At which order in the interaction does each density-matrix bound fail? Borole (C₄H₅B), (8e, 9o)

The model geometry is planar C2v, with these bond lengths in Å: C1–C2, C3–C4 1.34; C1–C4 1.49; B–C2, B–C3 1.58; C1–H1, C4–H5 1.08; C2–H2, C3–H4 1.08; B–H3 1.17. Angles: C3–B–C2 103°, H2–C2–B 130°, H1–C1–C2 127°. H is the Coulomb Hamiltonian of 8 electrons in the 9 active orbitals of a ¹A₁ CASSCF/cc-pVDZ solution, with 13 inner orbitals (8 a₁, 5 b₂) kept full. The orbitals listed are the canonical Hartree–Fock orbitals of this H. This finite model is defined by its integrals in double precision, and its lower bounds say nothing about the continuum.

Orbitals (C2v labels; main atomic weights; outer means beyond the valence shells):
1 (a₁): σ(C1–C2, C3–C4); C1/C4 2p 42%, C2/C3 2p 39%
2 (b₂): σ(C1–C2, C3–C4); C2/C3 2p 39%, C1/C4 2p 33%
3 (b₁): π(C–C); C1/C4 2p 55%, C2/C3 2p 38%
4 (a₂): π(C1–C2, C3–C4); C2/C3 2p 63%, C1/C4 2p 36%
5 (b₁): mixed π; C1/C4 2p 43%, C2/C3 2p 36%
6 (a₂): π*(C–C); C1/C4 2p 63%, C2/C3 2p 37%
7 (b₁): partly outer
8 (a₁): σ*(C1–C2, C3–C4); C2/C3 2p 31%, C1/C4 2p 25%, C1/C4 2s 22%
9 (b₂): σ*(C1–C2, C3–C4); C2/C3 2p 27%, C1/C4 2p 26%, C1/C4 2s 23%

The determinant Φ with occupations |222200000⟩ lies at −179.0198 hartree. E is H's lowest singlet eigenvalue, in millihartree (mEh) from there, and −E will be called the correlation energy. Now let F be Φ's Fock operator and H(λ) = F + λ(H − F), with integrals again in double precision. E(λ) is its lowest singlet eigenvalue minus ⟨Φ|H(λ)|Φ⟩. How do the lower bounds on E(λ)/λ² depend on λ?

Energy bounds are rounded outwards (lower ones down, upper ones up). The gaps and percentages that follow come from the printed numbers.

⟨H⟩ is linear in the one- and two-electron density matrices (the moments), so its minimum under conditions that every state obeys is a lower bound, here certified in interval arithmetic. The minimizing moments are called the optimum. With annihilators a, occupations n = a†a and their total N, ⟨B†B⟩ ≥ 0 for any linear combination B of monomials aa (D), a†a† (Q) or a†a (G). For aaa (T1) or a†aa (T2), the three-electron terms cancel in ⟨B†B + BB†⟩ ≥ 0. The moments are spin-invariant, and obey the sum rules ⟨X(N − 8)⟩ = ⟨XS_z⟩ = 0 for X = 1 or a†a.

The orbital energies are −730, −726, −456, −312, 132, 349, 531, 907, 993 mEh. As λ → 0, E/λ² tends to the MP2 energy. In it, moving electrons i,j → a,b gives −c(x² + y² − xy)/Δ, with the repulsion integrals x = (i,a|j,b) and y = (i,b|j,a), the rise Δ in orbital energies, and c = 1, 2 or 4 orderings of the indices. The largest terms are:
3,4 → 5,6: (3,5|4,6) = −74 and (3,6|4,5) = −50, so −4×(74² + 50² − 74×50)/1249 = −13.7
1,2 → 8,9: (1,8|2,9) = 82 and (1,9|2,8) = 70, so −4×(82² + 70² − 82×70)/3356 = −7.0
1,4 → 6,8: (1,6|4,8) = −11 and (1,8|4,6) = −64, so −4×(11² + 64² − 11×64)/2298 = −6.1
2,4 → 6,9: (2,6|4,9) = −13 and (2,9|4,6) = −64, so −4×(13² + 64² − 13×64)/2380 = −5.8
1,3 → 5,8: (1,5|3,8) = 8 and (1,8|3,5) = 58, so −4×(8² + 58² − 8×58)/2225 = −5.3
3,3 → 5,5: (3,5|3,5) = 77, so −77²/1176 = −5.0
2,3 → 5,9: (2,5|3,9) = 10 and (2,9|3,5) = 58, so −4×(10² + 58² − 10×58)/2307 = −5.0
From unrounded integrals, all terms add up to −84.87 (uncertified).

Bounds on E/λ², from above by the numerically exact full-CI state Ψ, with each gap as a share of that correlation energy. Pauli caps each spin orbital at one electron, and – was not solved.
λ | weight of Φ | upper | D+Pauli | DQ | DG | DQG | DQG+T1 | DQG+T1+T2
1/32 | 0.99995 | −85.434 | −106507 (124566%) | −458 (436%) | −90.70 (6.2%) | −88.74 (3.9%) | −86.708 (1.5%) | –
1/16 | 0.99981 | −86.006 | −53493 (62097%) | −452 (426%) | −91.33 (6.2%) | −89.35 (3.9%) | −87.286 (1.5%) | –
1/8 | 0.9992 | −87.1846 | −26969 (30833%) | −439 (404%) | −92.62 (6.2%) | −90.61 (3.9%) | −88.486 (1.5%) | −87.1862 (0.0018%)
1/4 | 0.9967 | −89.6876 | −13683 (15156%) | −419 (367%) | −95.43 (6.4%) | −93.35 (4.1%) | −91.082 (1.6%) | −89.6954 (0.0087%)
1/2 | 0.9845 | −95.4136 | −7011 (7248%) | −394 (313%) | −102.07 (7.0%) | −99.90 (4.7%) | −97.209 (1.9%) | −95.4565 (0.045%)
1 | 0.905 | −111.658 | −3655 (3173%) | −1072 (860%) | −122.49 (9.7%) | −120.48 (7.9%) | −115.39 (3.3%) | −111.937 (0.25%)
2 | 0.046 | −207.31 | −2027 (878%) | −1723 (731%) | −235.2 (13%) | −230.5 (11%) | −219.68 (6.0%) | −209.96 (1.3%)
−1/2 | 0.9907 | −77.0770 | −10457 (13467%) | −658 (754%) | −81.96 (6.3%) | −80.40 (4.3%) | −78.680 (2.1%) | −77.1014 (0.032%)
−1 | 0.969 | −70.9197 | −5754 (8013%) | −2130 (2903%) | −76.29 (7.6%) | −75.40 (6.3%) | −73.41 (3.5%) | −71.0955 (0.25%)
seconds at λ = 1 | – | – | 0.07 | 0.07 | 0.1 | 0.2 | 0.4 | 3.2

If a gap in E goes as λᵖ, then doubling λ multiplies the gap in E/λ² by 2ᵖ⁻².
conditions | λ | p
D+Pauli | 1/32 to 1/16 | 2 + log₂(53406.994/106421.566) = 1.0
DQ | 1/32 to 1/16 | 2 + log₂(365.994/372.566) = 2.0
DG | 1/32 to 1/16 | 2 + log₂(5.324/5.266) = 2.0
DQG | 1/32 to 1/16 | 2 + log₂(3.344/3.306) = 2.0
DQG+T1 | 1/32 to 1/16 | 2 + log₂(1.280/1.274) = 2.0
DQG+T1+T2 | 1/8 to 1/4 | 2 + log₂(0.0078/0.0016) = 4.3
To judge by these couplings: D+Pauli fails already at first order; DQ, DG, DQG and DQG+T1 get the second-order (MP2) term wrong; DQG+T1+T2 has an error that falls much faster than λ².

An eigenvalue is the least value of a condition's mean square over B with coefficients of norm 1. These are uncertified, like the moments below (– if above −10⁻⁵).
λ | 1/8 | 1/4 | 1/2 | 1 | 2 | −1/2 | −1
G at the DQ optimum | −0.021 | −0.079 | −0.30 | −3.0 | −3.0 | −0.42 | −3.0
T1 at the DQG optimum | −0.00004 | −0.00016 | −0.00071 | −0.0055 | −0.066 | −0.00046 | −0.0018
T2 at the DQG optimum | −0.00008 | −0.00034 | −0.0015 | −0.0089 | −0.10 | −0.00099 | −0.0038

At λ = 1/4, the DQ optimum violates G, for example on orbitals 1, 2 [σ(C1–C2, C3–C4)], 3 [π(C–C)] and 4 [π(C1–C2, C3–C4)]. Take B₁ = a†₂↑a₃↑ and B₂ = a†₁↑a₄↑.
rounded mean of | Ψ | DQ
B₁†B₁ = (1−n₂↑)n₃↑ = n₃↑ − n₂↑n₃↑ | 0.0004 | −0.0009
B₂†B₂ = (1−n₁↑)n₄↑ = n₄↑ − n₁↑n₄↑ | 0.0004 | −0.0009
B₁†B₂ = a†₃↑a₂↑a†₁↑a₄↑ = −a†₁↑a†₃↑a₄↑a₂↑ | 0.0000 | −0.0029
The last column's −0.0009 for B₁ is already impossible, and the cross term makes it worse. For B = B₁ + B₂, ⟨B†B⟩ = −0.0009 − 0.0009 − 2×0.0029 = −0.0076, against 0.0008 in Ψ.

At λ = 1/4, the DQG optimum violates T1, for example on orbitals 1, 2 [σ(C1–C2, C3–C4)], 5 [mixed π] and 8, 9 [σ*(C1–C2, C3–C4)]. Take B₁ = a₈↑a₅↑a₂↑ and B₂ = a₉↑a₅↑a₁↑ (braces are anticommutators).
rounded mean of | Ψ | DQG
{B₁†, B₁} = n₂↑n₅↑n₈↑ + (1−n₂↑)(1−n₅↑)(1−n₈↑) = 1 − n₂↑ − n₅↑ − n₈↑ + n₂↑n₅↑ + n₂↑n₈↑ + n₅↑n₈↑ | 0.000245 | 0.000215
{B₂†, B₂} = n₁↑n₅↑n₉↑ + (1−n₁↑)(1−n₅↑)(1−n₉↑) | 0.000254 | 0.000097
{B₁†, B₂} = [n₅↑ + (1−n₅↑)]a†₂↑a†₈↑a₉↑a₁↑ = a†₂↑a†₈↑a₉↑a₁↑ | −0.000238 | −0.000196
In the last column the cross term's size exceeds the Cauchy–Schwarz limit √(0.000215×0.000097) = 0.000144. For B = B₁ + B₂, ⟨B†B + BB†⟩ = 0.000215 + 0.000097 − 2×0.000196 = −0.000080, against 0.000023 in Ψ.

At λ = 1/4, the DQG optimum violates T2, for example on orbitals 1, 2 [σ(C1–C2, C3–C4)], 3 [π(C–C)] and 8, 9 [σ*(C1–C2, C3–C4)]. Take B₁ = a†₃↑a₈↑a₂↑ and B₂ = a†₃↑a₉↑a₁↑.
rounded mean of | Ψ | DQG
{B₁†, B₁} = n₂↑(1−n₃↑)n₈↑ + (1−n₂↑)n₃↑(1−n₈↑) = n₃↑ − n₂↑n₃↑ + n₂↑n₈↑ − n₃↑n₈↑ | 0.00026 | 0.00018
{B₂†, B₂} = n₁↑(1−n₃↑)n₉↑ + (1−n₁↑)n₃↑(1−n₉↑) | 0.00027 | 0.00009
{B₁†, B₂} = [(1−n₃↑) + n₃↑]a†₂↑a†₈↑a₉↑a₁↑ = a†₂↑a†₈↑a₉↑a₁↑ | −0.00024 | −0.00020
In the last column the cross term's size exceeds the Cauchy–Schwarz limit √(0.00018×0.00009) = 0.00013. For B = B₁ + B₂, ⟨B†B + BB†⟩ = 0.00018 + 0.00009 − 2×0.00020 = −0.00013, against 0.00005 in Ψ.

At λ = 2, the DQ optimum violates G, for example on orbitals 2 [σ(C1–C2, C3–C4)], 4 [π(C1–C2, C3–C4)], 6 [π*(C–C)] and 9 [σ*(C1–C2, C3–C4)]. Take B₁ = a†₂↑a₉↓ and B₂ = a†₄↑a₆↓.
rounded mean of | Ψ | DQ
B₁†B₁ = (1−n₂↑)n₉↓ = n₉↓ − n₂↑n₉↓ | 0.022 | −0.250
B₂†B₂ = (1−n₄↑)n₆↓ = n₆↓ − n₄↑n₆↓ | 0.122 | −0.250
B₁†B₂ = a†₉↓a₂↑a†₄↑a₆↓ = −a†₄↑a†₉↓a₆↓a₂↑ | −0.002 | −1.223
The last column's −0.250 for B₁ is already impossible, and the cross term makes it worse. For B = B₁ + B₂, ⟨B†B⟩ = −0.250 − 0.250 − 2×1.223 = −2.946, against 0.140 in Ψ.

At λ = −1, the DG optimum violates Q, for example on orbitals 1, 2 [σ(C1–C2, C3–C4)]. Take B₁ = a†₁↑a†₂↓ and B₂ = a†₁↓a†₂↑.
rounded mean of | Ψ | DG
B₁†B₁ = (1−n₁↑)(1−n₂↓) = 1 − n₁↑ − n₂↓ + n₁↑n₂↓ | 0.0008 | 0.0003
B₂†B₂ = (1−n₁↓)(1−n₂↑) = 1 − n₁↓ − n₂↑ + n₁↓n₂↑ | 0.0008 | 0.0003
B₁†B₂ = a₂↓a₁↑a†₁↓a†₂↑ = a†₁↓a†₂↑a₂↓a₁↑ | −0.0007 | 0.0012
In the last column the cross term's size exceeds the Cauchy–Schwarz limit √(0.0003×0.0003) = 0.0003. For B = B₁ − B₂, ⟨B†B⟩ = 0.0003 + 0.0003 − 2×0.0012 = −0.0018, against 0.0030 in Ψ.

The DQ gap is 89 times the DG gap with repulsion (λ = 1), and 383 times it with attraction (λ = −1).